Partition function of an Ising ferromagnet on a small-world ring

Spins σ = ±1 on sites a to i have H = −ΣJσσ′ over 16 bonds.
J = 1: ab, ag, bc, cd, de, ef, fg
J = 2: ac, ai, gi, hi
J = 3: ad, af, bh, eg, gh
Bound ln Z at kT = 5.

Bounds are rounded outwards (lower ones down, upper ones up), and the gaps between them come from the printed numbers.

As a trial state, keep only the tree ac, ad, af, ai, bh, eg, gh, gi. Correlations multiply along it, with t₁ = tanh(1/5) = 0.1974, t₂ = tanh(2/5) = 0.3799 and t₃ = tanh(3/5) = 0.5370, so the other bonds' J⟨σσ⟩ are: ab via igh, t₂²t₃²; ag via i, t₂²; bc via hgia, t₂³t₃²; cd via a, t₂t₃; de via aig, t₂²t₃²; ef via gia, t₂²t₃²; fg via ai, t₂²t₃; hi via g, 2t₂t₃. Gibbs–Bogoliubov adds (t₂² + 3t₂t₃ + t₂²t₃ + 3t₂²t₃² + t₂³t₃²)/T to 9 ln 2 + 3 ln cosh(2/5) + 5 ln cosh(3/5), so ln Z ≥ 7.517. Retuning the tree's correlations gives 7.715, with gi moving most, to 0.83.

If a random tree contains each bond with probability ρ, then H is the mean of tree models with couplings J/ρ, and convexity bounds ln Z from above. With the two trees
ab, ac, ag, bh, de, eg, fg, hi
ad, af, ai, bc, cd, ef, gh, gi
equally likely, ln Z ≤ 9 ln 2 + (7/2) ln cosh(2/5) + 2 ln cosh(4/5) + (5/2) ln cosh(6/5) ≤ 8.577. Weighting all spanning trees by Π|J| makes ρ = |J| times the effective resistance: it runs from about 0.23 on ag to about 0.75 on bh. The unrounded values give 8.361.

Any n sites can hold Σρ ≤ n − 1, and within that limit the best ρ evens out |J|/ρ. The densest part is the whole graph, with Σ|J| = 30 for eight tree bonds. So ln Z ≤ 9 ln 2 + 8 ln cosh(3/4) ≤ 8.305, whatever the signs.

Splitting Z by the relative signs of some spins merges them into one, which feels the sum of their fields. Each line bounds one branch's ln Z with its own best ρ, after any constant ΣJσσ′/T among the merged spins.
a = h: field 4b + 2c + 3d + 3f + 4g + 4i; 8 ln 2 + 2 ln cosh(1) + 5 ln cosh(4/5) ≤ 7.867
a = −h: field −2b + 2c + 3d + 3f − 2g; 8 ln 2 + 4 ln cosh(7/10) + 2 ln cosh(3/5) + ln cosh(2/5) ≤ 6.873
a = h = e: field 4b + 2c + 4d + 4f + 7g + 4i; 7 ln 2 + ln cosh(7/5) + ln cosh(6/5) + ln cosh(1) + 3 ln cosh(4/5) ≤ 7.5177
a = h = −e: field 4b + 2c + 2d + 2f + g + 4i; 7 ln 2 + 2 ln cosh(4/5) + 4 ln cosh(3/5) ≤ 6.1141
a = −h = e: field −2b + 2c + 4d + 4f + g; 7 ln 2 + 2 ln cosh(4/5) + 2 ln cosh(3/5) + 2 ln cosh(2/5) ≤ 5.9298
a = −h = −e: field −2b + 2c + 2d + 2f − 5g; 7 ln 2 + ln cosh(1) + ln cosh(3/5) + 3 ln cosh(8/15) + ln cosh(2/5) ≤ 5.9418
The table sums Z over these branches and those of further splits, giving each its own retuned tree for the lower bound. The spins are picked greedily for the upper bound, in an untimed search. Gaps are relative to ln Z − 9 ln 2, which by enumeration is 1.659.
spins merged | ln Z ≥ | ln Z ≤ | gap | time
ah | 7.840 | 8.182 | 21% | 0.07 s
ahe | 7.870 | 8.023 | 9.2% | 0.1 s
ahec | 7.887 | 7.943 | 3.4% | 0.2 s
ahecg | 7.897 | 7.898 | 0.060% | 0.03 s

Of six rings of 3 bonds, none is frustrated; of eight rings of 4 bonds, none is frustrated. Enumeration gives the levels −30 (×2), −22 (×2), −20 (×8), −18 (×2), … and ln Z = 7.897. Bethe's choice ρ = 1 gives 7.540, which the bounds already show to be too low. At other temperatures, without branching, ln Z is bounded as follows.
T | tree ≥ | exact | reweighted ≤
20 | 6.31 | 6.33 | 6.38
10 | 6.55 | 6.61 | 6.79
5/2 | 12.82 | 12.84 | 13.09
5/4 | 24.69 | 24.70 | 24.72